Three-index inequalities that P, Q and G leave violated

Example 1: carbon disulfide with its S1–C–S3 angle at 135°, in 6-31G

Carbon disulfide (CS₂, SMILES S=C=S, with its heavy atoms numbered from the left), with its S1–C–S3 angle set to 135°. Its nuclei are fixed at these points, in Å:
S1 0 −1.432 0.094
C 0 0 −0.5
S3 0 1.432 0.094
We keep 16 electrons in 24 localized RHF/6-31G orbitals, and freeze 22 core electrons. Filled in Hartree–Fock: 1 = s(S1), 2 = σ(S1–C), 3 = π(S1–C), 4 = πx(S1–C), 5 = σ(C–S3), 6 = π(C–S3), 7 = πx(C–S3), 8 = s(S3). Empty: 9 = σ*(S1–C), 10 = πx*(S1–C–S3), 11 = σ*(S1–C–S3), 12 = σ*(C–S3). Outer (empty, and beyond the valence shells): 13–16 = s, px, py, pz on S1; 17–20 = s, px, py, pz on C; 21–24 = s, px, py, pz on S3.

H is the Hamiltonian in these orbitals, defined by its integrals rounded to doubles, and E₀ is its lowest singlet energy, in this finite basis and not the continuum. Energies are in millihartree, measured from the Hartree–Fock energy, rounded to −832.73118 hartree. Hartree–Fock means the solution that our iterations reach, which need not be the lowest. Bounds are proved, rounding errors included, and other numbers are only computed. The bounds are rounded outwards, and the windows between them come from the printed numbers. A solve can stop short of its optimum, usually by under 0.1 millihartree, so two solves of the same program can differ slightly.

A lower bound L comes from a semidefinite program that writes H − L as a sum of squares, plus terms that vanish at this electron number and spin. The P, Q and G conditions supply the squares O†O in which O is a sum of terms a_p a_q (P), of terms a†_p a†_q (Q), or of terms a†_p a_q and a constant (G). The T2′ condition supplies (C + u)†(C + u) + (C + v)(C + v)†, whose three-body parts cancel. Here C is a sum of cubic terms a†_p a_q a_r, and u and v are sums of single annihilators. The T1 condition supplies C†C + CC† with C a sum of terms a_p a_q a_r. For a singlet, T1 and T2′ each split by the spin of C, into a doublet and a quartet part. The quartet part of T2′ has no u or v, so it is plain T2. The dual program minimizes the energy over one- and two-electron density matrices that give the vanishing terms a zero mean and no allowed square a negative one. No real state need have these relaxed density matrices. A square's mean is a quadratic form in its coefficients, so each condition says that this form's matrix has no negative eigenvalue. To write it, we normal-order the terms with respect to Hartree–Fock, and count distinct products of spin-orbital operators as orthonormal.

An upper bound comes from a trial state, for which we try two or more choices of orbitals and starting point, suggested by a rough solve with the whole T2′ doublet, and keep the most promising. Apart from the bound, we compute the state's second-order perturbation correction, from a random sample of its terms if there are too many to sum.

A selected-CI trial state of about 500,000 determinants in natural orbitals gives E₀ ≤ −236.7, and second-order perturbation theory would lower its energy by 3.3. P, Q and G give E₀ ≥ −320.1, so the window between the bounds is 83.4 wide.

We show by hand that no state has the relaxed density matrices of P, Q and G. Any C that is cubic in creators and annihilators has {C†, C} = C†C + CC† ≥ 0, and this anticommutator is at most a two-electron operator. To find short C that violate it, we take the terms that weigh most in the lowest eigenvectors of the T1 and T2 matrices, up to 900 for each spin and symmetry, and run a beam search over sums of up to four of them. Here are a few, picked for both violation and variety, with their coefficients rounded to integers. Spin orbitals are written as an orbital's number and a spin, n is a†a, and means are in thousandths. Everything is real, so ⟨{B†, A}⟩ = ⟨{A†, B}⟩.

Inequality 1 is of type T1, on 2 = σ(S1–C), 5 = σ(C–S3), 6 = π(C–S3), 9 = σ*(S1–C) and 12 = σ*(C–S3).
Let A = a12↑ a9↑ a2↑, B = a12↑ a9↑ a5↑ and D = a12↑ a9↑ a6↑.
{A†, A} = 1 − n2↑ − n9↑ − n12↑ + n2↑ n9↑ + n2↑ n12↑ + n9↑ n12↑
{B†, B} = 1 − n5↑ − n9↑ − n12↑ + n5↑ n9↑ + n5↑ n12↑ + n9↑ n12↑
{D†, D} = 1 − n6↑ − n9↑ − n12↑ + n6↑ n9↑ + n6↑ n12↑ + n9↑ n12↑
{A†, B} = −a†2↑ a5↑ + n9↑ a†2↑ a5↑ + n12↑ a†2↑ a5↑
{A†, D} = −a†2↑ a6↑ + n9↑ a†2↑ a6↑ + n12↑ a†2↑ a6↑
{B†, D} = −a†5↑ a6↑ + n9↑ a†5↑ a6↑ + n12↑ a†5↑ a6↑
operator | trial state | relaxed
n2↑ | 985.43 | 980.99
n9↑ | 18.22 | 27.28
n12↑ | 18.22 | 27.28
n2↑ n9↑ | 8.37 | 11.17
n2↑ n12↑ | 17.19 | 21.73
n9↑ n12↑ | 0.61 | 5.76
a†2↑ a5↑ | 2.00 | 1.41
n9↑ a†2↑ a5↑ | 1.47 | 2.04
n12↑ a†2↑ a5↑ | 1.46 | 2.04
a†2↑ a6↑ | 1.93 | 4.85
n9↑ a†2↑ a6↑ | −0.34 | 0.33
n12↑ a†2↑ a6↑ | −0.43 | −0.40
n5↑ | 985.43 | 980.99
n5↑ n9↑ | 17.19 | 21.73
n5↑ n12↑ | 8.36 | 11.17
a†5↑ a6↑ | 4.03 | 2.44
n9↑ a†5↑ a6↑ | 0.55 | 1.65
n12↑ a†5↑ a6↑ | 3.47 | 4.85
n6↑ | 964.90 | 944.70
n6↑ n9↑ | 16.35 | 18.68
n6↑ n12↑ | 13.75 | 16.75
At the relaxed density matrices:
⟨{A†, A}⟩ = 1000 − 980.99 − 27.28 − 27.28 + 11.17 + 21.73 + 5.76 = 3.11
⟨{B†, B}⟩ = 1000 − 980.99 − 27.28 − 27.28 + 21.73 + 11.17 + 5.76 = 3.11
⟨{D†, D}⟩ = 1000 − 944.70 − 27.28 − 27.28 + 18.68 + 16.75 + 5.76 = 41.93
⟨{A†, B}⟩ = −1.41 + 2.04 + 2.04 = 2.67
⟨{A†, D}⟩ = −4.85 + 0.33 − 0.40 = −4.92
⟨{B†, D}⟩ = −2.44 + 1.65 + 4.85 = 4.06
Take C = 4A − 4B + D. Then ⟨{C†, C}⟩ = 16·3.11 + 16·3.11 + 41.93 − 32·2.67 − 8·4.92 − 8·4.06 = −15.83.
That is negative, where the trial state gives 115.53. Imposing T1 on these triples of orbitals, with every choice of spins, raises the lower bound by less than 0.01.

Inequality 2 is of type T2, on 1 = s(S1), 2 = σ(S1–C), 9 = σ*(S1–C) and 13 = outer s(S1).
Let A = a†1↓ a13↑ a1↑, B = a†1↓ a9↑ a1↑ and D = a†1↓ a13↑ a2↑.
{A†, A} = n1↓ + n1↑ n13↑ − n1↑ n1↓ − n1↓ n13↑
{B†, B} = n1↓ + n1↑ n9↑ − n1↑ n1↓ − n1↓ n9↑
{D†, D} = n1↓ + n2↑ n13↑ − n1↓ n2↑ − n1↓ n13↑
{A†, B} = n1↑ a†13↑ a9↑ − n1↓ a†13↑ a9↑
{A†, D} = n13↑ a†1↑ a2↑ − n1↓ a†1↑ a2↑
{B†, D} = a†1↑ a†9↑ a13↑ a2↑
operator | trial state | relaxed
n1↓ | 991.13 | 985.05
n1↑ n13↑ | 0.98 | 2.64
n1↑ n1↓ | 985.67 | 981.69
n1↓ n13↑ | 2.55 | 4.00
n1↑ a†13↑ a9↑ | 0.39 | −1.38
n1↓ a†13↑ a9↑ | 0.80 | −1.22
n13↑ a†1↑ a2↑ | 0.10 | −0.02
n1↓ a†1↑ a2↑ | 4.56 | 5.12
n1↑ n9↑ | 15.14 | 17.57
n1↓ n9↑ | 16.47 | 18.98
a†1↑ a†9↑ a13↑ a2↑ | 2.69 | 3.75
n2↑ n13↑ | 3.34 | 6.47
n1↓ n2↑ | 977.37 | 971.70
At the relaxed density matrices:
⟨{A†, A}⟩ = 985.05 + 2.64 − 981.69 − 4.00 = 2.00
⟨{B†, B}⟩ = 985.05 + 17.57 − 981.69 − 18.98 = 1.95
⟨{D†, D}⟩ = 985.05 + 6.47 − 971.70 − 4.00 = 15.82
⟨{A†, B}⟩ = −1.38 + 1.22 = −0.16
⟨{A†, D}⟩ = −0.02 − 5.12 = −5.14
⟨{B†, D}⟩ = 3.75
Take C = 4A − 3B + 2D. Then ⟨{C†, C}⟩ = 16·2.00 + 9·1.95 + 4·15.82 + 24·0.16 − 16·5.14 − 12·3.75 = −10.57.
That is negative, where the trial state gives 63.81. Imposing T2′ on these triples of orbitals, with every choice of spins and any u and v, raises the lower bound by less than 0.01.

Inequality 3 is of type T1, on 4 = πx(S1–C), 7 = πx(C–S3), 10 = πx*(S1–C–S3), 14 = outer px(S1) and 18 = outer px(C).
Let A = a18↑ a10↑ a4↑, B = a18↑ a10↑ a7↑ and D = a14↑ a10↑ a4↑.
{A†, A} = 1 − n4↑ − n10↑ − n18↑ + n4↑ n10↑ + n4↑ n18↑ + n10↑ n18↑
{B†, B} = 1 − n7↑ − n10↑ − n18↑ + n7↑ n10↑ + n7↑ n18↑ + n10↑ n18↑
{D†, D} = 1 − n4↑ − n10↑ − n14↑ + n4↑ n10↑ + n4↑ n14↑ + n10↑ n14↑
{A†, B} = −a†4↑ a7↑ + n10↑ a†4↑ a7↑ + n18↑ a†4↑ a7↑
{A†, D} = −a†18↑ a14↑ + n4↑ a†18↑ a14↑ + n10↑ a†18↑ a14↑
{B†, D} = a†7↑ a†18↑ a14↑ a4↑
operator | trial state | relaxed
n4↑ | 970.03 | 955.06
n10↑ | 51.79 | 65.67
n18↑ | 2.52 | 4.17
n4↑ n10↑ | 27.92 | 25.36
n4↑ n18↑ | 1.35 | 1.17
n10↑ n18↑ | 0.09 | 0.51
a†4↑ a7↑ | 2.90 | 8.73
n10↑ a†4↑ a7↑ | 2.75 | 7.10
n18↑ a†4↑ a7↑ | −0.17 | −0.29
a†18↑ a14↑ | 1.02 | 1.33
n4↑ a†18↑ a14↑ | 0.10 | −0.04
n10↑ a†18↑ a14↑ | 0.03 | 0.10
n7↑ | 970.03 | 955.06
n7↑ n10↑ | 27.92 | 25.37
n7↑ n18↑ | 1.36 | 1.17
a†7↑ a†18↑ a14↑ a4↑ | −0.04 | −0.10
n14↑ | 3.48 | 6.63
n4↑ n14↑ | 0.61 | 0.72
n10↑ n14↑ | 0.14 | 3.16
At the relaxed density matrices:
⟨{A†, A}⟩ = 1000 − 955.06 − 65.67 − 4.17 + 25.36 + 1.17 + 0.51 = 2.14
⟨{B†, B}⟩ = 1000 − 955.06 − 65.67 − 4.17 + 25.37 + 1.17 + 0.51 = 2.15
⟨{D†, D}⟩ = 1000 − 955.06 − 65.67 − 6.63 + 25.36 + 0.72 + 3.16 = 1.88
⟨{A†, B}⟩ = −8.73 + 7.10 − 0.29 = −1.92
⟨{A†, D}⟩ = −1.33 − 0.04 + 0.10 = −1.27
⟨{B†, D}⟩ = −0.10
Take C = 3A + 2B + 2D. Then ⟨{C†, C}⟩ = 9·2.14 + 4·2.15 + 4·1.88 − 12·1.92 − 12·1.27 − 8·0.10 = −3.70.
That is negative, where the trial state gives 63.94. Imposing T1 on these triples of orbitals, with every choice of spins, raises the lower bound by less than 0.01.

Inequality 4 is of type T2, on 5 = σ(C–S3), 8 = s(S3), 12 = σ*(C–S3) and 21 = outer s(S3).
Let A = a†8↓ a21↑ a8↑, B = a†8↓ a12↑ a8↑, D = a†8↓ a21↑ a5↑ and F = a†8↓ a12↑ a5↑.
{A†, A} = n8↓ + n8↑ n21↑ − n8↑ n8↓ − n8↓ n21↑
{B†, B} = n8↓ + n8↑ n12↑ − n8↑ n8↓ − n8↓ n12↑
{D†, D} = n8↓ + n5↑ n21↑ − n5↑ n8↓ − n8↓ n21↑
{F†, F} = n8↓ + n5↑ n12↑ − n5↑ n8↓ − n8↓ n12↑
{A†, B} = n8↑ a†21↑ a12↑ − n8↓ a†21↑ a12↑
{A†, D} = n21↑ a†8↑ a5↑ − n8↓ a†8↑ a5↑
{A†, F} = a†8↑ a†21↑ a12↑ a5↑
{B†, D} = a†8↑ a†12↑ a21↑ a5↑
{B†, F} = n12↑ a†8↑ a5↑ − n8↓ a†8↑ a5↑
{D†, F} = n5↑ a†21↑ a12↑ − n8↓ a†21↑ a12↑
operator | trial state | relaxed
n8↓ | 991.13 | 985.05
n8↑ n21↑ | 0.98 | 2.64
n8↑ n8↓ | 985.67 | 981.69
n8↓ n21↑ | 2.55 | 4.00
n8↑ a†21↑ a12↑ | −0.39 | 1.38
n8↓ a†21↑ a12↑ | −0.80 | 1.22
n21↑ a†8↑ a5↑ | 0.10 | −0.02
n8↓ a†8↑ a5↑ | 4.56 | 5.12
a†8↑ a†21↑ a12↑ a5↑ | −0.61 | −1.02
n8↑ n12↑ | 15.15 | 17.57
n8↓ n12↑ | 16.47 | 18.98
a†8↑ a†12↑ a21↑ a5↑ | −2.69 | −3.75
n12↑ a†8↑ a5↑ | 3.68 | 4.86
n5↑ n21↑ | 3.34 | 6.47
n5↑ n8↓ | 977.37 | 971.70
n5↑ a†21↑ a12↑ | −0.67 | 0.08
n5↑ n12↑ | 8.36 | 11.17
At the relaxed density matrices:
⟨{A†, A}⟩ = 985.05 + 2.64 − 981.69 − 4.00 = 2.00
⟨{B†, B}⟩ = 985.05 + 17.57 − 981.69 − 18.98 = 1.95
⟨{D†, D}⟩ = 985.05 + 6.47 − 971.70 − 4.00 = 15.82
⟨{F†, F}⟩ = 985.05 + 11.17 − 971.70 − 18.98 = 5.54
⟨{A†, B}⟩ = 1.38 − 1.22 = 0.16
⟨{A†, D}⟩ = −0.02 − 5.12 = −5.14
⟨{A†, F}⟩ = −1.02
⟨{B†, D}⟩ = −3.75
⟨{B†, F}⟩ = 4.86 − 5.12 = −0.26
⟨{D†, F}⟩ = 0.08 − 1.22 = −1.14
Take C = 4A + 3B + 2D + F. Then ⟨{C†, C}⟩ = 16·2.00 + 9·1.95 + 4·15.82 + 5.54 + 24·0.16 − 16·5.14 − 8·1.02 − 12·3.75 − 6·0.26 − 4·1.14 = −19.31.
That is negative, where the trial state gives 59.91. Imposing T2′ on these triples of orbitals, with every choice of spins and any u and v, raises the lower bound by 0.02.

Now we try longer operators. For each condition below we find the lowest eigenvector of its whole matrix at the relaxed density matrices of P, Q and G. We rank its cubic terms by their squared coefficient times their diagonal element's height above that eigenvalue. We take the highest, with every choice of spins on the same orbitals, and impose the condition on those alone, with any u and v for T2′. The eigenvalues are those of that smaller matrix, in thousandths. A negative eigenvalue is a violation, and any above −0.05 is shown as 0.

T1 quartet:
cubic terms | lowest eigenvalue | fifth | E₀ ≥ | gain
10 | 0 | 0 | −320.1 | 0.0
30 | −4.8 | 0 | −319.9 | 0.2
100 | −6.7 | 0 | −319.6 | 0.5
300 | −7.6 | −2.2 | −318.8 | 1.3
2024 (all) | −7.7 | −5.1 | −313.4 | 6.7

T2′ doublet:
cubic terms | lowest eigenvalue | fifth | E₀ ≥ | gain
14 | 0 | 0 | −320.1 | 0.0
48 | −8.5 | 0 | −319.6 | 0.5
157 | −23.0 | −2.7 | −316.9 | 3.2
468 | −34.6 | −10.9 | −307.6 | 12.5
1462 | −41.7 | −18.4 | −290.3 | 29.8
4001 | −44.4 | −24.6 | −263.5 | 56.6
13824 (all) | −44.7 | −35.6 | −243.5 | 76.6

Example 2: carbon disulfide with its C–S3 bond stretched to 2.65 Å, in 6-31G

The definitions and methods carry over from above, with every symbol now referring to this example.

Carbon disulfide (CS₂, SMILES S=C=S, with its heavy atoms numbered from the left), with its C–S3 bond stretched from 1.55 to 2.65 Å. Its nuclei are fixed at these points, in Å:
S1 0 0 2.013
C 0 0 0.463
S3 0 0 −2.187
We keep 16 electrons in 24 localized RHF/6-31G orbitals, and freeze 22 core electrons. Filled in Hartree–Fock: 1 = s(S1), 2 = σ(S1–C), 3 = πx(S1–C), 4 = πy(S1–C), 5 = sp(C), 6 = s(S3), 7 = px(S3), 8 = py(S3). Empty: 9 = σ*(S1–C), 10 = πx*(S1–C), 11 = πy*(S1–C), 12 = pz(S3). Outer (empty, and beyond the valence shells): 13–16 = s, px, py, pz on S1; 17–20 = s, px, py, pz on C; 21–24 = s, px, py, pz on S3.

Energies are in millihartree, measured from the Hartree–Fock energy, rounded to −832.65752 hartree.

A selected-CI trial state of about 2 million determinants in localized orbitals gives E₀ ≤ −222.0, and second-order perturbation theory would lower its energy by 0.55. P, Q and G give E₀ ≥ −308.9, so the window between the bounds is 86.9 wide.

Inequality 1 is of type T2, on 4 = πy(S1–C), 8 = py(S3) and 11 = πy*(S1–C).
Let C = a†8↓ a11↑ a4↑.
{C†, C} = n8↓ + n4↑ n11↑ − n4↑ n8↓ − n8↓ n11↑
operator | trial state | relaxed
n8↓ | 964.4 | 871.1
n4↑ n11↑ | 22.3 | 63.4
n4↑ n8↓ | 924.0 | 839.8
n8↓ n11↑ | 54.9 | 101.7
At the relaxed density matrices:
⟨{C†, C}⟩ = 871.1 + 63.4 − 839.8 − 101.7 = −7.0
That is negative, where the trial state gives 7.8. Imposing T2′ on this triple of orbitals, with every choice of spins and any u and v, raises the lower bound by less than 0.01.

Inequality 2 is of type T1, on 5 = sp(C), 11 = πy*(S1–C) and 12 = pz(S3).
Let C = a12↑ a11↑ a5↑.
{C†, C} = 1 − n5↑ − n11↑ − n12↑ + n5↑ n11↑ + n5↑ n12↑ + n11↑ n12↑
operator | trial state | relaxed
n5↑ | 947.6 | 887.4
n11↑ | 56.9 | 118.3
n12↑ | 74.6 | 215.3
n5↑ n11↑ | 44.7 | 72.2
n5↑ n12↑ | 41.9 | 107.0
n11↑ n12↑ | 6.5 | 36.1
At the relaxed density matrices:
⟨{C†, C}⟩ = 1000 − 887.4 − 118.3 − 215.3 + 72.2 + 107.0 + 36.1 = −5.7
That is negative, where the trial state gives 14.0. Imposing T1 on this triple of orbitals, with every choice of spins, raises the lower bound by 0.01.

Inequality 3 is of type T1, on 4 = πy(S1–C), 5 = sp(C) and 11 = πy*(S1–C).
Let A = a11↑ a4↑ a11↓ and B = a5↑ a4↑ a5↓.
{A†, A} = 1 − n4↑ − n11↑ − n11↓ + n4↑ n11↑ + n4↑ n11↓ + n11↑ n11↓
{B†, B} = 1 − n4↑ − n5↑ − n5↓ + n4↑ n5↑ + n4↑ n5↓ + n5↑ n5↓
{A†, B} = a†11↑ a†11↓ a5↓ a5↑
operator | trial state | relaxed
n4↑ | 958.33 | 940.80
n11↑ | 56.92 | 118.31
n11↓ | 56.92 | 118.31
n4↑ n11↑ | 22.35 | 63.44
n4↑ n11↓ | 37.56 | 71.40
n11↑ n11↓ | 23.35 | 40.43
a†11↑ a†11↓ a5↓ a5↑ | −64.21 | −105.27
n5↑ | 947.60 | 887.38
n5↓ | 947.60 | 887.38
n4↑ n5↑ | 908.85 | 861.32
n4↑ n5↓ | 911.47 | 859.62
n5↑ n5↓ | 912.92 | 822.27
At the relaxed density matrices:
⟨{A†, A}⟩ = 1000 − 940.80 − 118.31 − 118.31 + 63.44 + 71.40 + 40.43 = −2.15
⟨{B†, B}⟩ = 1000 − 940.80 − 887.38 − 887.38 + 861.32 + 859.62 + 822.27 = 827.65
⟨{A†, B}⟩ = −105.27
Take C = 6A + B. Then ⟨{C†, C}⟩ = −36·2.15 + 827.65 − 12·105.27 = −512.99.
That is negative, where the trial state gives 508.43. Imposing T1 on these triples of orbitals, with every choice of spins, raises the lower bound by 0.28.

Inequality 4 is of type T2, on 3 = πx(S1–C), 4 = πy(S1–C) and 10 = πx*(S1–C).
Let A = a†4↓ a10↓ a3↑ and B = a†4↑ a10↑ a3↑.
{A†, A} = n4↓ − n3↑ n4↓ + n3↑ n10↓ − n4↓ n10↓
{B†, B} = n4↑ − n3↑ n4↑ + n3↑ n10↑ − n4↑ n10↑
{A†, B} = a†4↑ a†10↓ a4↓ a10↑
operator | trial state | relaxed
n4↓ | 958.3 | 940.8
n3↑ n4↓ | 926.5 | 903.4
n3↑ n10↓ | 37.6 | 71.4
n4↓ n10↓ | 50.3 | 100.5
a†4↑ a†10↓ a4↓ a10↑ | −2.6 | −14.5
n4↑ | 958.3 | 940.8
n3↑ n4↑ | 921.3 | 893.1
n3↑ n10↑ | 22.3 | 63.4
n4↑ n10↑ | 50.3 | 100.5
At the relaxed density matrices:
⟨{A†, A}⟩ = 940.8 − 903.4 + 71.4 − 100.5 = 8.3
⟨{B†, B}⟩ = 940.8 − 893.1 + 63.4 − 100.5 = 10.6
⟨{A†, B}⟩ = −14.5
Take C = A + B. Then ⟨{C†, C}⟩ = 8.3 + 10.6 − 2·14.5 = −10.1.
That is negative, where the trial state gives 22.9. Imposing T2′ on these triples of orbitals, with every choice of spins and any u and v, raises the lower bound by 0.05.

Inequality 5 is of type T2, on 3 = πx(S1–C), 4 = πy(S1–C), 7 = px(S3), 8 = py(S3) and 10 = πx*(S1–C).
Let A = a†7↓ a10↑ a3↑ and B = a†8↓ a10↑ a4↑.
{A†, A} = n7↓ + n3↑ n10↑ − n3↑ n7↓ − n7↓ n10↑
{B†, B} = n8↓ + n4↑ n10↑ − n4↑ n8↓ − n8↓ n10↑
{A†, B} = −a†3↑ a†8↓ a7↓ a4↑
operator | trial state | relaxed
n7↓ | 964.4 | 871.1
n3↑ n10↑ | 22.3 | 63.4
n3↑ n7↓ | 924.0 | 839.8
n7↓ n10↑ | 54.9 | 101.7
a†3↑ a†8↓ a7↓ a4↑ | −0.3 | 16.3
n8↓ | 964.4 | 871.1
n4↑ n10↑ | 50.3 | 100.5
n4↑ n8↓ | 924.0 | 839.8
n8↓ n10↑ | 55.1 | 110.7
At the relaxed density matrices:
⟨{A†, A}⟩ = 871.1 + 63.4 − 839.8 − 101.7 = −7.0
⟨{B†, B}⟩ = 871.1 + 100.5 − 839.8 − 110.7 = 21.1
⟨{A†, B}⟩ = −16.3
Take C = 2A + B. Then ⟨{C†, C}⟩ = −4·7.0 + 21.1 − 4·16.3 = −72.1.
That is negative, where the trial state gives 68.0. Imposing T2′ on these triples of orbitals, with every choice of spins and any u and v, raises the lower bound by 0.04.

Inequality 6 is of type T1, on 1 = s(S1), 3 = πx(S1–C), 5 = sp(C) and 10 = πx*(S1–C).
Let A = a10↑ a3↑ a10↓, B = a5↑ a3↑ a5↓ and D = a3↑ a1↑ a1↓.
{A†, A} = 1 − n3↑ − n10↑ − n10↓ + n3↑ n10↑ + n3↑ n10↓ + n10↑ n10↓
{B†, B} = 1 − n3↑ − n5↑ − n5↓ + n3↑ n5↑ + n3↑ n5↓ + n5↑ n5↓
{D†, D} = 1 − n1↑ − n3↑ − n1↓ + n1↑ n3↑ + n1↑ n1↓ + n1↓ n3↑
{A†, B} = a†10↑ a†10↓ a5↓ a5↑
{A†, D} = −a†10↑ a†10↓ a1↓ a1↑
{B†, D} = −a†5↑ a†5↓ a1↓ a1↑
operator | trial state | relaxed
n3↑ | 958.33 | 940.80
n10↑ | 56.92 | 118.31
n10↓ | 56.92 | 118.31
n3↑ n10↑ | 22.35 | 63.44
n3↑ n10↓ | 37.56 | 71.40
n10↑ n10↓ | 23.35 | 40.43
a†10↑ a†10↓ a5↓ a5↑ | −64.21 | −105.27
a†10↑ a†10↓ a1↓ a1↑ | −20.30 | −34.74
n5↑ | 947.60 | 887.38
n5↓ | 947.60 | 887.38
n3↑ n5↑ | 908.85 | 861.32
n3↑ n5↓ | 911.47 | 859.62
n5↑ n5↓ | 912.92 | 822.27
a†5↑ a†5↓ a1↓ a1↑ | 2.69 | 8.35
n1↑ | 989.68 | 980.96
n1↓ | 989.68 | 980.96
n1↑ n3↑ | 949.23 | 929.75
n1↑ n1↓ | 983.16 | 974.39
n1↓ n3↑ | 949.54 | 928.99
At the relaxed density matrices:
⟨{A†, A}⟩ = 1000 − 940.80 − 118.31 − 118.31 + 63.44 + 71.40 + 40.43 = −2.15
⟨{B†, B}⟩ = 1000 − 940.80 − 887.38 − 887.38 + 861.32 + 859.62 + 822.27 = 827.65
⟨{D†, D}⟩ = 1000 − 980.96 − 940.80 − 980.96 + 929.75 + 974.39 + 928.99 = 930.41
⟨{A†, B}⟩ = −105.27
⟨{A†, D}⟩ = 34.74
⟨{B†, D}⟩ = −8.35
Take C = 15A + 2B − D. Then ⟨{C†, C}⟩ = −225·2.15 + 4·827.65 + 930.41 − 60·105.27 − 30·34.74 + 4·8.35 = −3567.74.
That is negative, where the trial state gives 2507.49. Imposing T1 on these triples of orbitals, with every choice of spins, raises the lower bound by 0.32.

Inequality 7 is of type T2, on 3 = πx(S1–C), 4 = πy(S1–C), 7 = px(S3), 8 = py(S3), 10 = πx*(S1–C) and 11 = πy*(S1–C).
Let A = a†3↓ a11↓ a4↑, B = a†3↑ a11↑ a4↑, D = a†10↓ a11↓ a11↑ and F = a†7↓ a8↓ a11↑.
{A†, A} = n3↓ − n3↓ n4↑ + n4↑ n11↓ − n3↓ n11↓
{B†, B} = n3↑ − n3↑ n4↑ − n3↑ n11↑ + n4↑ n11↑
{D†, D} = n10↓ − n10↓ n11↑ + n11↑ n11↓ − n10↓ n11↓
{F†, F} = n7↓ − n7↓ n11↑ + n8↓ n11↑ − n7↓ n8↓
{A†, B} = a†3↑ a†11↓ a3↓ a11↑
{A†, D} = −a†4↑ a†10↓ a3↓ a11↑
{A†, F} = 0
{B†, D} = −a†4↑ a†10↓ a11↓ a3↑
{B†, F} = −a†4↑ a†7↓ a8↓ a3↑
{D†, F} = a†7↓ a†11↓ a10↓ a8↓
operator | trial state | relaxed
n3↓ | 958.33 | 940.80
n3↓ n4↑ | 926.49 | 903.43
n4↑ n11↓ | 37.56 | 71.40
n3↓ n11↓ | 50.31 | 100.50
a†3↑ a†11↓ a3↓ a11↑ | −2.60 | −14.45
a†4↑ a†10↓ a3↓ a11↑ | 18.48 | 23.84
n3↑ | 958.33 | 940.80
n3↑ n4↑ | 921.31 | 893.09
n3↑ n11↑ | 50.31 | 100.50
n4↑ n11↑ | 22.35 | 63.44
a†4↑ a†10↓ a11↓ a3↑ | −8.82 | −12.39
a†4↑ a†7↓ a8↓ a3↑ | −0.28 | 16.35
n10↓ | 56.92 | 118.31
n10↓ n11↑ | 10.94 | 37.82
n11↑ n11↓ | 23.35 | 40.43
n10↓ n11↓ | 6.52 | 46.15
a†7↓ a†11↓ a10↓ a8↓ | −11.70 | −38.33
n7↓ | 964.43 | 871.10
n7↓ n11↑ | 55.10 | 110.67
n8↓ n11↑ | 54.89 | 101.69
n7↓ n8↓ | 929.96 | 743.58
At the relaxed density matrices:
⟨{A†, A}⟩ = 940.80 − 903.43 + 71.40 − 100.50 = 8.27
⟨{B†, B}⟩ = 940.80 − 893.09 − 100.50 + 63.44 = 10.65
⟨{D†, D}⟩ = 118.31 − 37.82 + 40.43 − 46.15 = 74.77
⟨{F†, F}⟩ = 871.10 − 110.67 + 101.69 − 743.58 = 118.54
⟨{A†, B}⟩ = −14.45
⟨{A†, D}⟩ = −23.84
⟨{B†, D}⟩ = 12.39
⟨{B†, F}⟩ = −16.35
⟨{D†, F}⟩ = −38.33
Take C = 4A + 3B + D + F. Then ⟨{C†, C}⟩ = 16·8.27 + 9·10.65 + 74.77 + 118.54 − 24·14.45 − 8·23.84 + 6·12.39 − 6·16.35 − 2·38.33 = −216.46.
That is negative, where the trial state gives 305.01. Imposing T2′ on these triples of orbitals, with every choice of spins and any u and v, raises the lower bound by 0.15.

Now we try longer operators.

T2 quartet:
cubic terms | lowest eigenvalue | fifth | E₀ ≥ | gain
10 | −12.8 | 0 | −308.6 | 0.3
30 | −24.5 | 0 | −308.0 | 0.9
100 | −30.4 | −3.7 | −307.0 | 1.9
300 | −32.5 | −8.6 | −304.2 | 4.7
1000 | −33.1 | −14.0 | −297.7 | 11.2
6624 (all) | −33.1 | −24.8 | −285.2 | 23.7

T2′ doublet:
cubic terms | lowest eigenvalue | fifth | E₀ ≥ | gain
18 | −35.8 | 0 | −307.2 | 1.7
45 | −55.6 | 0 | −305.6 | 3.3
157 | −78.7 | −17.6 | −300.1 | 8.8
457 | −91.1 | −32.3 | −288.8 | 20.1
1309 | −96.8 | −37.9 | −268.7 | 40.2
13824 (all) | −98.0 | −57.8 | −229.7 | 79.2

Example 3: chlorosilane with its Si–H3, Si–H4 and Si–H5 bonds stretched to 2.70 Å, in 6-31G

The definitions and methods carry over from above, with every symbol now referring to this example.

Chlorosilane (ClH₃Si, SMILES Cl[SiH3]), with its Si–H3, Si–H4 and Si–H5 bonds stretched from 1.46 to 2.70 Å. Its nuclei are fixed at these points, in Å:
Cl 0 1.079 0
Si 0 −0.931 0
H3 1.283 −1.772 2.222
H4 −2.566 −1.772 0
H5 1.283 −1.772 −2.222
We keep 14 electrons in 22 localized RHF/6-31G orbitals, and freeze 20 core electrons. Filled in Hartree–Fock: 1 = s(Cl), 2 = pz(Cl), 3 = px(Cl), 4 = σ(Cl–Si), 5 = s(Si), 6 = σ(H3–Si–H4), 7 = σ(H4–Si–H5). Empty: 8 = σ*(Cl–Si), 9 = σ*(Si–H3), 10 = s(Si) − s(H3) − s(H4) − s(H5), 11 = σ*(Si–H5). Outer (empty, and beyond the valence shells): 12–15 = s, px, py, pz on Cl; 16–19 = s, px, py, pz on Si; 20 = s on H3; 21 = s on H4; 22 = s on H5.

Energies are in millihartree, measured from the Hartree–Fock energy, rounded to −749.69103 hartree.

A selected-CI trial state of about 500,000 determinants in natural orbitals gives E₀ ≤ −263.6, and second-order perturbation theory would lower its energy by 2.3. P, Q and G give E₀ ≥ −315.8, so the window between the bounds is 52.2 wide.

Inequality 1 is of type T2, on 5 = s(Si) and 10 = s(Si) − s(H3) − s(H4) − s(H5).
Let C = a†5↓ a10↑ a5↑.
{C†, C} = n5↓ + n5↑ n10↑ − n5↑ n5↓ − n5↓ n10↑
operator | trial state | relaxed
n5↓ | 955.03 | 936.97
n5↑ n10↑ | 294.64 | 264.50
n5↑ n5↓ | 926.42 | 920.44
n5↓ n10↑ | 309.19 | 282.23
At the relaxed density matrices:
⟨{C†, C}⟩ = 936.97 + 264.50 − 920.44 − 282.23 = −1.20
That is negative, where the trial state gives 14.06. Imposing T2′ on this triple of orbitals, with every choice of spins and any u and v, raises the lower bound by less than 0.01.

Inequality 2 is of type T1, on 6 = σ(H3–Si–H4), 7 = σ(H4–Si–H5), 9 = σ*(Si–H3), 10 = s(Si) − s(H3) − s(H4) − s(H5) and 11 = σ*(Si–H5).
Let A = a10↑ a9↑ a6↑ and B = a11↑ a10↑ a7↑.
{A†, A} = 1 − n6↑ − n9↑ − n10↑ + n6↑ n9↑ + n6↑ n10↑ + n9↑ n10↑
{B†, B} = 1 − n7↑ − n10↑ − n11↑ + n7↑ n10↑ + n7↑ n11↑ + n10↑ n11↑
{A†, B} = −a†6↑ a†9↑ a11↑ a7↑
operator | trial state | relaxed
n6↑ | 766.3 | 773.4
n9↑ | 100.7 | 109.7
n10↑ | 322.1 | 307.6
n6↑ n9↑ | 30.8 | 25.6
n6↑ n10↑ | 155.7 | 150.1
n9↑ n10↑ | 26.4 | 25.8
a†6↑ a†9↑ a11↑ a7↑ | 17.8 | 14.3
n7↑ | 766.6 | 773.4
n11↑ | 100.9 | 109.7
n7↑ n10↑ | 155.9 | 150.1
n7↑ n11↑ | 30.8 | 25.6
n10↑ n11↑ | 26.4 | 25.8
At the relaxed density matrices:
⟨{A†, A}⟩ = 1000 − 773.4 − 109.7 − 307.6 + 25.6 + 150.1 + 25.8 = 10.8
⟨{B†, B}⟩ = 1000 − 773.4 − 307.6 − 109.7 + 150.1 + 25.6 + 25.8 = 10.8
⟨{A†, B}⟩ = −14.3
Take C = A + B. Then ⟨{C†, C}⟩ = 10.8 + 10.8 − 2·14.3 = −7.0.
That is negative, where the trial state gives 11.7. Imposing T1 on these triples of orbitals, with every choice of spins, raises the lower bound by 0.01.

Inequality 3 is of type T1, on 5 = s(Si), 6 = σ(H3–Si–H4), 7 = σ(H4–Si–H5), 9 = σ*(Si–H3), 10 = s(Si) − s(H3) − s(H4) − s(H5) and 11 = σ*(Si–H5).
Let A = a10↑ a9↑ a6↓, B = a11↑ a10↑ a7↓ and D = a10↑ a5↑ a10↓.
{A†, A} = 1 − n9↑ − n10↑ − n6↓ + n9↑ n10↑ + n6↓ n9↑ + n6↓ n10↑
{B†, B} = 1 − n10↑ − n11↑ − n7↓ + n10↑ n11↑ + n7↓ n10↑ + n7↓ n11↑
{D†, D} = 1 − n5↑ − n10↑ − n10↓ + n5↑ n10↑ + n5↑ n10↓ + n10↑ n10↓
{A†, B} = −a†9↑ a†6↓ a7↓ a11↑
{A†, D} = a†9↑ a†6↓ a10↓ a5↑
{B†, D} = −a†11↑ a†7↓ a10↓ a5↑
operator | trial state | relaxed
n9↑ | 100.72 | 109.67
n10↑ | 322.07 | 307.59
n6↓ | 766.35 | 773.42
n9↑ n10↑ | 26.40 | 25.78
n6↓ n9↑ | 43.41 | 33.90
n6↓ n10↑ | 157.26 | 144.77
a†9↑ a†6↓ a7↓ a11↑ | 15.78 | 12.01
a†9↑ a†6↓ a10↓ a5↑ | −13.56 | −16.08
n11↑ | 100.87 | 109.67
n7↓ | 766.56 | 773.42
n10↑ n11↑ | 26.43 | 25.79
n7↓ n10↑ | 157.51 | 144.78
n7↓ n11↑ | 43.44 | 33.89
a†11↑ a†7↓ a10↓ a5↑ | 13.51 | 16.08
n5↑ | 955.03 | 936.97
n10↓ | 322.07 | 307.59
n5↑ n10↑ | 294.64 | 264.50
n5↑ n10↓ | 309.19 | 282.23
n10↑ n10↓ | 219.99 | 213.39
At the relaxed density matrices:
⟨{A†, A}⟩ = 1000 − 109.67 − 307.59 − 773.42 + 25.78 + 33.90 + 144.77 = 13.77
⟨{B†, B}⟩ = 1000 − 307.59 − 109.67 − 773.42 + 25.79 + 144.78 + 33.89 = 13.78
⟨{D†, D}⟩ = 1000 − 936.97 − 307.59 − 307.59 + 264.50 + 282.23 + 213.39 = 207.97
⟨{A†, B}⟩ = −12.01
⟨{A†, D}⟩ = −16.08
⟨{B†, D}⟩ = −16.08
Take C = 6A + 6B + D. Then ⟨{C†, C}⟩ = 36·13.77 + 36·13.78 + 207.97 − 72·12.01 − 12·16.08 − 12·16.08 = −50.87.
That is negative, where the trial state gives 1492.81. Imposing T1 on these triples of orbitals, with every choice of spins, raises the lower bound by 0.01.

Inequality 4 is of type T1, on 4 = σ(Cl–Si), 5 = s(Si), 8 = σ*(Cl–Si) and 10 = s(Si) − s(H3) − s(H4) − s(H5).
Let A = a8↑ a5↑ a4↑, B = a10↑ a8↑ a4↑ and D = a10↑ a5↑ a4↑.
{A†, A} = 1 − n4↑ − n5↑ − n8↑ + n4↑ n5↑ + n4↑ n8↑ + n5↑ n8↑
{B†, B} = 1 − n4↑ − n8↑ − n10↑ + n4↑ n8↑ + n4↑ n10↑ + n8↑ n10↑
{D†, D} = 1 − n4↑ − n5↑ − n10↑ + n4↑ n5↑ + n4↑ n10↑ + n5↑ n10↑
{A†, B} = a†5↑ a10↑ − n4↑ a†5↑ a10↑ − n8↑ a†5↑ a10↑
{A†, D} = −a†8↑ a10↑ + n4↑ a†8↑ a10↑ + n5↑ a†8↑ a10↑
{B†, D} = −a†8↑ a5↑ + n4↑ a†8↑ a5↑ + n10↑ a†8↑ a5↑
operator | trial state | relaxed
n4↑ | 984.54 | 979.87
n5↑ | 955.03 | 936.97
n8↑ | 14.93 | 25.60
n4↑ n5↑ | 940.20 | 925.99
n4↑ n8↑ | 7.12 | 10.38
n5↑ n8↑ | 10.48 | 6.35
a†5↑ a10↑ | 64.44 | 49.16
n4↑ a†5↑ a10↑ | 63.96 | 49.76
n8↑ a†5↑ a10↑ | −0.07 | −2.86
a†8↑ a10↑ | 11.58 | 9.22
n4↑ a†8↑ a10↑ | 12.78 | 10.07
n5↑ a†8↑ a10↑ | 11.75 | 10.75
n10↑ | 322.07 | 307.59
n4↑ n10↑ | 314.73 | 297.28
n8↑ n10↑ | 4.24 | 14.38
a†8↑ a5↑ | −10.83 | −16.25
n4↑ a†8↑ a5↑ | −10.99 | −16.18
n10↑ a†8↑ a5↑ | −3.57 | −0.01
n5↑ n10↑ | 294.64 | 264.50
At the relaxed density matrices:
⟨{A†, A}⟩ = 1000 − 979.87 − 936.97 − 25.60 + 925.99 + 10.38 + 6.35 = 0.28
⟨{B†, B}⟩ = 1000 − 979.87 − 25.60 − 307.59 + 10.38 + 297.28 + 14.38 = 8.98
⟨{D†, D}⟩ = 1000 − 979.87 − 936.97 − 307.59 + 925.99 + 297.28 + 264.50 = 263.34
⟨{A†, B}⟩ = 49.16 − 49.76 + 2.86 = 2.26
⟨{A†, D}⟩ = −9.22 + 10.07 + 10.75 = 11.60
⟨{B†, D}⟩ = 16.25 − 16.18 − 0.01 = 0.06
Take C = 20A − 5B − D. Then ⟨{C†, C}⟩ = 400·0.28 + 25·8.98 + 263.34 − 200·2.26 − 40·11.60 + 10·0.06 = −315.56.
That is negative, where the trial state gives 1056.38. Imposing T1 on these triples of orbitals, with every choice of spins, raises the lower bound by less than 0.01.

Inequality 5 is of type T2, on 5 = s(Si), 7 = σ(H4–Si–H5), 10 = s(Si) − s(H3) − s(H4) − s(H5) and 11 = σ*(Si–H5).
Let A = a†5↓ a11↓ a5↑, B = a†5↓ a7↓ a5↑, D = a†5↓ a11↓ a10↑ and F = a†10↑ a7↑ a5↑.
{A†, A} = n5↓ − n5↑ n5↓ + n5↑ n11↓ − n5↓ n11↓
{B†, B} = n5↓ − n5↑ n5↓ + n5↑ n7↓ − n5↓ n7↓
{D†, D} = n5↓ − n5↓ n10↑ + n10↑ n11↓ − n5↓ n11↓
{F†, F} = n10↑ + n5↑ n7↑ − n5↑ n10↑ − n7↑ n10↑
{A†, B} = n5↑ a†11↓ a7↓ − n5↓ a†11↓ a7↓
{A†, D} = −n5↓ a†5↑ a10↑ + n11↓ a†5↑ a10↑
{A†, F} = a†10↑ a†11↓ a5↓ a7↑
{B†, D} = a†5↑ a†7↓ a11↓ a10↑
{B†, F} = a†10↑ a†7↓ a5↓ a7↑
{D†, F} = 0
operator | trial state | relaxed
n5↓ | 955.03 | 936.97
n5↑ n5↓ | 926.42 | 920.44
n5↑ n11↓ | 85.70 | 68.51
n5↓ n11↓ | 87.39 | 74.69
n5↑ a†11↓ a7↓ | 21.95 | 12.74
n5↓ a†11↓ a7↓ | 23.05 | 15.67
n5↓ a†5↑ a10↑ | 64.90 | 54.37
n11↓ a†5↑ a10↑ | 6.27 | −2.57
a†10↑ a†11↓ a5↓ a7↑ | 31.83 | 52.62
n5↑ n7↓ | 737.46 | 744.98
n5↓ n7↓ | 730.18 | 739.54
a†5↑ a†7↓ a11↓ a10↑ | 57.49 | 86.59
a†10↑ a†7↓ a5↓ a7↑ | −3.22 | −6.22
n5↓ n10↑ | 309.19 | 282.23
n10↑ n11↓ | 65.69 | 67.25
n10↑ | 322.07 | 307.59
n5↑ n7↑ | 730.18 | 739.54
n5↑ n10↑ | 294.64 | 264.50
n7↑ n10↑ | 155.92 | 150.08
At the relaxed density matrices:
⟨{A†, A}⟩ = 936.97 − 920.44 + 68.51 − 74.69 = 10.35
⟨{B†, B}⟩ = 936.97 − 920.44 + 744.98 − 739.54 = 21.97
⟨{D†, D}⟩ = 936.97 − 282.23 + 67.25 − 74.69 = 647.30
⟨{F†, F}⟩ = 307.59 + 739.54 − 264.50 − 150.08 = 632.55
⟨{A†, B}⟩ = 12.74 − 15.67 = −2.93
⟨{A†, D}⟩ = −54.37 − 2.57 = −56.94
⟨{A†, F}⟩ = 52.62
⟨{B†, D}⟩ = 86.59
⟨{B†, F}⟩ = −6.22
Take C = 20A − 9B + 3D − 2F. Then ⟨{C†, C}⟩ = 400·10.35 + 81·21.97 + 9·647.30 + 4·632.55 + 360·2.93 − 120·56.94 − 80·52.62 − 54·86.59 − 36·6.22 = −611.91.
That is negative, where the trial state gives 9292.73. Imposing T2′ on these triples of orbitals, with every choice of spins and any u and v, raises the lower bound by 0.08.

Now we try longer operators.

T2′ doublet:
cubic terms | lowest eigenvalue | fifth | E₀ ≥ | gain
13 | −5.0 | 0 | −315.8 | 0.0
44 | −34.3 | 0 | −314.7 | 1.1
130 | −63.0 | −12.7 | −311.8 | 4.0
454 | −80.4 | −32.5 | −305.2 | 10.6
1384 | −86.4 | −46.7 | −295.1 | 20.7
3924 | −87.8 | −51.0 | −280.2 | 35.6
10648 (all) | −87.8 | −54.0 | −269.9 | 45.9